Anticommutation bounds for the Kitaev–Ising model on a 9-site fragment of the triangular lattice

With Pauli matrices X, Y, Z on 9 sites, H is the sum of
−ZᵢZⱼ + 3XᵢXⱼ on i–j = 2–3, 4–5, 6–8, 7–9
−ZᵢZⱼ + 3YᵢYⱼ on i–j = 1–2, 3–4, 6–7, 8–9
2ZᵢZⱼ on i–j = 1–3, 2–4, 5–7, 6–9
Bound its lowest eigenvalue E₀.

Bounds, including those on the stars' eigenvalues, are rounded outwards (lower ones down, upper ones up). Percentages come from the printed bounds.

The 20 terms alone give E₀ ≥ −8×1 − 8×3 − 4×2 = −40. If strings P anticommute in pairs, (Σ cP)² = Σ c². Split H into such groups, and add up their minima:
  3X₂X₃ + 3Y₁Y₂ + 2Z₁Z₃ ≥ −√22
  3X₄X₅ + 3Y₃Y₄ + 2Z₂Z₄ ≥ −√22
  3X₆X₈ + 3Y₈Y₉ + 2Z₆Z₉ ≥ −√22
  3X₇X₉ + 3Y₆Y₇ + 2Z₅Z₇ ≥ −√22
  the 8 terms left, one by one, ≥ −8
So E₀ ≥ −8×1 − 4×√22 ≥ −26.762.

Halving some terms between two groups does better:
  −Z₂Z₃ + 1.5Y₁Y₂ ≥ −√3.25
  1.5X₂X₃ − Z₁Z₂ ≥ −√3.25
  1.5X₂X₃ + 1.5Y₁Y₂ + 2Z₁Z₃ ≥ −√8.5
  −Z₄Z₅ + 1.5Y₃Y₄ ≥ −√3.25
  1.5X₄X₅ − Z₃Z₄ ≥ −√3.25
  1.5X₄X₅ + 1.5Y₃Y₄ + 2Z₂Z₄ ≥ −√8.5
  −Z₆Z₈ + 1.5Y₈Y₉ ≥ −√3.25
  1.5X₆X₈ − Z₆Z₇ ≥ −√3.25
  1.5X₆X₈ + 1.5Y₈Y₉ + 2Z₆Z₉ ≥ −√8.5
  −Z₇Z₉ + 1.5Y₆Y₇ ≥ −√3.25
  1.5X₇X₉ + 1.5Y₆Y₇ + 2Z₅Z₇ ≥ −√8.5
  1.5X₇X₉ − Z₈Z₉ ≥ −√3.25
So E₀ ≥ −8×√3.25 − 4×√8.5 ≥ −26.085.

Or split H into stars, each with half of each of one site's bonds. Their lowest eigenvalues are at least −2.303 for {1,5}, −3.099 for {2,3,4,6,7,9} and −2.68 for {8}, so E₀ ≥ −25.88.

From above, take a stabilizer state with Z₁Z₂ = Z₃Z₄ = Z₆Z₇ = Z₈Z₉ = +1 and Y₁Y₂ = Y₃Y₄ = Y₆Y₇ = Y₈Y₉ = −1. The other 12 terms average 0, as each anticommutes with one of these (Z₂Z₃ with Y₁Y₂, X₂X₃ with Z₁Z₂, Z₄Z₅ with Y₃Y₄, X₄X₅ with Z₃Z₄, Z₆Z₈ with Y₆Y₇, X₆X₈ with Z₆Z₇, Z₇Z₉ with Y₆Y₇, X₇X₉ with Z₆Z₇, …). So E₀ ≤ −4×3 − 4×1 = −16.

Diagonalization certifies −21.50404 ≤ E₀ ≤ −21.50403. Relative to that upper bound, the groups are 21% off, the stars 20% and the stabilizer state 26%. A moment bound minimizes ⟨H⟩ requiring only ⟨O†O⟩ ≥ 0, for O in the span of 1 and:
  the 27 single Paulis (68 moments after symmetry): E₀ ≥ −35.001, 63% off
  the 20 terms, knowing only which anticommute (Lovász): E₀ ≥ −25.034, 16% off
  the terms, with their true products (159 moments): E₀ ≥ −22.262, 3.5% off
  + all strings on a site or bond (619 moments, 0.1 s): E₀ ≥ −21.704, 0.93% off
  + products of touching terms (1061 moments, 0.5 s): E₀ ≥ −21.519, 0.070% off
  + products of any two terms (2428 moments, 6 s): E₀ ≥ −21.50404, <0.001% off

Uncertified means of each type of term:
term | Lovász | last relaxation | a ground state
ZZ on 2–3, 4–5, 6–8, … | 0.801 | 0.364 | 0.364
XX | −0.599 | −0.619 | −0.619
ZZ on 1–2, 3–4, 6–7, … | 0.801 | 0.598 | 0.598
YY | −0.599 | −0.684 | −0.684
ZZ on 1–3, 2–4, 5–7, … | −0.532 | −0.253 | −0.253